Bounds on ground-state correlations in the ionic t–V model on the two-leg ladder at n = 1/4

Spinless fermions move on an infinite one-dimensional lattice with sites A, B, C and D in each cell. Each cell's bonds, with the far end's cell offset in brackets, are of two types:
  α (legs): A–C, B–D, C–A(1), D–B(1), with t = 1, V = −0.5
  β (rungs): A–B, C–D, with t = 0.7, V = −0.35
Each site has three bonds.

  H = Σ_bonds [−t T_ij + V n_i n_j] + Σ_sites ε n_i,

with T_ij = c†_i c_j + h.c. and n_i = c†_i c_i. Here ε = 2 on A and D; ε = −2 on B and C. There are n = 1/4 fermions per site, or 1 per cell, and e is the ground-state energy per site. What can be proved about ⟨n(A0)⟩ and ⟨T(A0,B0)⟩ and about other local means, in any ground state averaged over the translations and point symmetries of H? Sites are named by position, so B1 is site B of cell 1.

Bounds and proved ranges are rounded outwards (lower ends down, upper ends up). Percentages and ratios come from the printed numbers.

The state's expectation values (moments) have the given density, and obey four more kinds of constraint. Minimizing and maximizing a mean over all symmetric moments that do so is a semidefinite program, whose dual certifies the range.

Positivity: ⟨O†O⟩ ≥ 0 for every O on one bond, and for all linear combinations of the following. Operators are taken from windows: those of radius 0 to 5, counted in bonds, around the sites A0 C0 hold 2, 6, 10, 14, 18 and 22 sites. The largest supplies c_i. That of radius 3 supplies n_i; c†_i c_j; c_i c_j; ñ_i c_j. Here a pair i, j is a bond; ñ_i = n_i − ½. Adjoints are included. Positivity is also imposed for all O on the sites A0 B0 C0 D0 A1 B1. These involve 550 moments and give e ≥ −0.73128.

Energy: a ground state lies below every trial state. Uncorrelated sites, filled at random so as to minimize just the on-site terms, have energy −0.5. A Hartree–Fock state with about equal densities on equivalent sites gives e ≤ −0.72710. Matrix-product states of bond dimension 16, 40 and 100 give e ≤ −0.72688, −0.72754 and −0.72766. So the moments' energy is held below −0.72766.

Stationarity: ⟨[H, O]⟩ = 0 for every number-conserving O. A search among O of low degree gave 16 independent equations with no new moments, raising the bound to −0.73125. Examples follow.
O = c†_i c_j − h.c., with i = C1, j = A1, gives after merging equivalent terms
  −2⟨n(A1)⟩ + 2⟨n(B1)⟩ − 4⟨T(A1,C1)⟩ − 0.7⟨T(A1,D1)⟩ + 0.7⟨T(B1,C1)⟩ − ⟨T(A1,A2)⟩ + ⟨T(C0,C1)⟩ + 0.35⟨n(B1) T(A1,C1)⟩ − 0.35⟨n(D1) T(A1,C1)⟩ − 0.5⟨n(A1) T(C1,A2)⟩ + 0.5⟨n(C0) T(A1,C1)⟩ = 0.
From the best trial state's unrounded means these terms are about −0.15564, 0.84436, −1.12552, −0.06810, 0.24488, −0.06062, 0.25998, 0.02679, −0.00334, −0.00704 and 0.04416, with sum −0.00009. Without stationarity, the moments found at the lowest and highest ⟨n(A0)⟩ make it 0.23 and −0.23.
O = c†_i c_j − h.c., with i = B0, j = A0, gives after merging equivalent terms
  −1.4⟨n(A0)⟩ + 1.4⟨n(B0)⟩ − 4⟨T(A0,B0)⟩ − 2⟨T(A0,D0)⟩ + 2⟨T(B0,C0)⟩ + ⟨n(C0) T(A0,B0)⟩ − ⟨n(D0) T(A0,B0)⟩ = 0.
From the best trial state's unrounded means these terms are about −0.10895, 0.59105, −1.04556, −0.19456, 0.69966, 0.06497 and −0.00688, with sum −0.00027. Without stationarity, the moments found at the lowest and highest ⟨n(A0)⟩ make it 0.21 and −0.20.

Stability: the state is a ground state of H − μN for some chemical potential μ, so ⟨O†[H − μN, O]⟩ ≥ 0. This is imposed for linear combinations of one-site operators from the window of radius 3. Since μ is unknown, they have to conserve N. For Hermitian O it is the sum rule ⟨[O, [H, O]]⟩ ≥ 0:
  O = n(A0) gives 0.7⟨T(A0,B0)⟩ + 2⟨T(A0,C0)⟩ ≥ 0.

The table has the proved ranges as constraints are added, and then as some are weakened again.
constraints | ⟨n(A0)⟩ | ⟨T(A0,B0)⟩ | seconds
single bonds and energy | 0.0207 to 0.2215 | 0.020 to 0.497 | <0.1
positivity and energy | 0.0621 to 0.0984 | 0.185 to 0.329 | 3
+ stationarity | 0.0769 to 0.0820 | 0.196 to 0.319 | 2
+ stability | 0.0769 to 0.0820 | 0.196 to 0.319 | 2
no energy ceiling | 0.0170 to 0.4523 | −0.028 to 0.356 | 2
no energy ceiling and no stability | 0.0166 to 0.4889 | −0.348 to 0.356 | 2
For ⟨n(A0)⟩, stationarity narrows the range by 86%. With no ceiling it is 85 times as wide, and there stability cuts 7.8% of the range. For ⟨T(A0,B0)⟩, stationarity narrows the range by 15%. With no ceiling it is 3.1 times as wide, and there stability cuts 45% of the range.

With all constraints, the proved ranges are these, beside uncertified values.
mean | bonds apart | proved range | best trial state | mean field
⟨n(A0)⟩ | 0 | 0.0769 to 0.0820 | 0.0778 | 0.0766
⟨n(B0)⟩ | 0 | 0.4180 to 0.4231 | 0.4222 | 0.4234
⟨T(A0,B0)⟩ | 1 | 0.196 to 0.319 | 0.261 | 0.260
⟨T(A0,C0)⟩ | 1 | 0.261 to 0.304 | 0.281 | 0.280
⟨T(B0,B1)⟩ | 2 | 0.084 to 0.443 | 0.260 | 0.262
⟨T(B0,C0)⟩ | 2 | 0.208 to 0.469 | 0.350 | 0.351
⟨T(A0,D0)⟩ | 2 | 0.085 to 0.108 | 0.097 | 0.096
⟨T(A0,A1)⟩ | 2 | 0.044 to 0.078 | 0.061 | 0.060
⟨n(A0) n(C0)⟩ | 1 | 0.009 to 0.023 | 0.015 | 0.013
⟨n(A0) n(B0)⟩ | 1 | 0.006 to 0.032 | 0.017 | 0.016
⟨n(A0) n(A1)⟩ | 2 | 0.001 to 0.012 | 0.005 | 0.005
⟨n(B0) n(B1)⟩ | 2 | 0.078 to 0.260 | 0.164 | 0.162
⟨n(A0) n(D0)⟩ | 2 | 0.0022 to 0.0068 | 0.0036 | 0.0036
⟨n(B0) n(C0)⟩ | 2 | 0.089 to 0.224 | 0.148 | 0.148

The ranges prove, for instance, ⟨n(B0)⟩ > ⟨n(A0)⟩, ⟨T(B0,B1)⟩ > ⟨T(A0,A1)⟩, ⟨T(B0,C0)⟩ > ⟨T(A0,D0)⟩ and ⟨T(B0,C0)⟩ > ⟨T(A0,A1)⟩. They exclude the mean-field value of ⟨n(A0)⟩ and ⟨n(B0)⟩. The energy itself is known to 1.6% of the 0.22766 gained over the uncorrelated sites: −0.73125 ≤ e ≤ −0.72766.